Bounds from concavity in the spinless t–V model on the sawtooth chain at n = 1/3

Spinless fermions move on an infinite one-dimensional lattice with sites A and B in each cell. Each cell's bonds, with the far end's cell offset in brackets, are of two types:
  α (base): A–A(1)
  β (teeth): A–B, B–A(1)
Coordination numbers are 4 for A, and 2 for B.

  H = Σ_bonds [−t T_ij + V n_i n_j],

with T_ij = c†_i c_j + h.c. and n_i = c†_i c_i. Here t = 1 and V = −1. There are n = 1/3 fermions per site, or 2/3 per cell, and e is the ground-state energy per site. What do energy bounds at other values of V prove about w = ⟨∂H/∂V⟩ per site, in any ground state at V = −1?

Bounds on e and w are rounded outwards (lower ones down, upper ones up), and a tiny safety margin can shift even round values. Gaps come from the printed numbers.

Here w = 0.5⟨n_i n_j on α bonds⟩ + ⟨n_i n_j on β bonds⟩, averaged over equivalent terms. The ground state at V = −1 is a trial state at any other V, so e(V) ≤ e(−1) + (V + 1)w. A lower bound at a larger V therefore limits w from below, and one at a smaller V from above.

Lower bounds come from Anderson's argument. In a symmetry-averaged state equivalent terms have equal means, so one cell of H − μ Σ n_i has the same mean as any cluster operator h with the same total coefficient for each type of term. That mean is at least the lowest level of h over all particle numbers. The coefficients are optimized on the sites A0 B0 A1 B1 A2 B2, and then on A0 B0 A1 B1 A2 B2 A3 B3 A4 B4 A5 B5 A6, there with T_ij and n_i n_j allowed on further pairs, in 5 s a point. Sites are named by position, so B1 is site B of cell 1. Upper bounds are from matrix-product states of bond dimension up to 56. The gap between the two is given relative to the energy that the upper bound gains over uncorrelated sites, filled at random.

At V = −1, with sites numbered from 1 as listed, the coefficients on six sites, at μ = −1.58, round to
  h = −0.31 T_13 − 0.69 T_35 − 0.05 T_12 − 0.65 T_23 − 0.56 T_34 − 0.52 T_45 − 0.22 T_56 − 0.38 n_1 n_3 − 0.62 n_3 n_5 − 0.32 n_1 n_2 − 0.53 n_2 n_3 − 0.42 n_3 n_4 − 1.08 n_4 n_5 + 0.35 n_5 n_6 + 0.28 n_1 + 0.78 n_3 + 0.52 n_5 + 0.63 n_2 + 0.78 n_4 + 0.17 n_6.
With 0, 1, 2, … fermions the lowest levels are about 0.00, −0.687, −0.687, −0.687, −0.687, −0.41, 0.16. The proved minimum gives e ≥ [−0.6873 − 1.58 × 2/3]/2 ≥ −0.8704. A separate certificate, not shown, has less rounded coefficients, and its own minimum over all particle numbers gives −0.8700.

At V = −2, the coefficients on six sites, at μ = −2.95, round to
  h = −0.5 T_13 − 0.5 T_35 − 0.52 T_12 − 0.28 T_23 − 0.27 T_34 − 0.41 T_45 − 0.52 T_56 − 0.99 n_1 n_3 − 1.01 n_3 n_5 − 0.72 n_1 n_2 − 0.79 n_2 n_3 − 0.77 n_3 n_4 − 0.79 n_4 n_5 − 0.93 n_5 n_6 + 0.73 n_1 + 1.25 n_3 + 0.97 n_5 + 1.2 n_2 + 1.01 n_4 + 0.74 n_6.
The levels are about 0.00, −0.095, −0.080, 0.01, −0.084, −0.102, −0.100. The proved minimum gives e ≥ [−0.1018 − 2.95 × 2/3]/2 ≥ −1.0343. A separate certificate with less rounded coefficients gives −1.0316.

The table's other lower bounds, including all those on 13 sites, come from separate certificates that are not shown. Unless stated otherwise, what follows uses the better lower bound in each row.
V | lower bound, 6 sites | lower bound, 13 sites | upper bound | uncorrelated sites | gap
−4 | −2.0001 | −2.0001 | – | – | –
−3 | −1.5001 | −1.5001 | – | – | –
−2 | −1.0316 | −1.0181 | −0.9798 | −0.3333 | 5.9%
−1.5 | −0.9277 | −0.9064 | – | – | –
−1 | −0.8700 | −0.8401 | −0.8343 | −0.1667 | 0.87%
−0.75 | −0.8428 | −0.8099 | – | – | –
−0.5 | −0.8167 | −0.7816 | −0.7752 | −0.0833 | 0.92%
−0.25 | −0.7916 | −0.7550 | – | – | –
0 | −0.7676 | −0.7300 | – | – | –

The chords from V = −1 are:
  to −4: w ≤ (−0.8343 + 2.0001)/3 ≤ 0.389
  to −3: w ≤ (−0.8343 + 1.5001)/2 ≤ 0.333
  to −2: w ≤ (−0.8343 + 1.0181) ≤ 0.184
  to −1.5: w ≤ (−0.8343 + 0.9064)/0.5 ≤ 0.145
  to −0.75: w ≥ (−0.8099 + 0.8343)/0.25 ≥ 0.097
  to −0.5: w ≥ (−0.7816 + 0.8343)/0.5 ≥ 0.105
  to −0.25: w ≥ (−0.7550 + 0.8343)/0.75 ≥ 0.105
  to 0: w ≥ (−0.7300 + 0.8343) ≥ 0.104
So 0.105 ≤ w ≤ 0.145, from V = −0.25 and −1.5. The trial state has 0.126 (uncertified). With six sites the range is 0.066 to 0.187. The short chord to −0.75 is not the best, and over so small a step the gap 0.0058 amounts to 0.023 in w.

At V = −2 the best chords go to −1.5 and −4: w ≥ (−0.9064 + 0.9798)/0.5 ≥ 0.146 and w ≤ (−0.9798 + 2.0001)/2 ≤ 0.511, against 0.176 in the trial state.
At V = −0.5 the best chords go to 0 and −1: w ≥ (−0.7300 + 0.7752)/0.5 ≥ 0.090 and w ≤ (−0.7752 + 0.8401)/0.5 ≤ 0.130, against 0.111 in the trial state.
Thus w falls by at least 0.016 from V = −2 to −0.5. Concavity also fills in the table: e(−0.875) is at least the average of −0.8401 and −0.8099, so at least −0.8250, and at most −0.8343 + 0.125 × (0.145) ≤ −0.8161.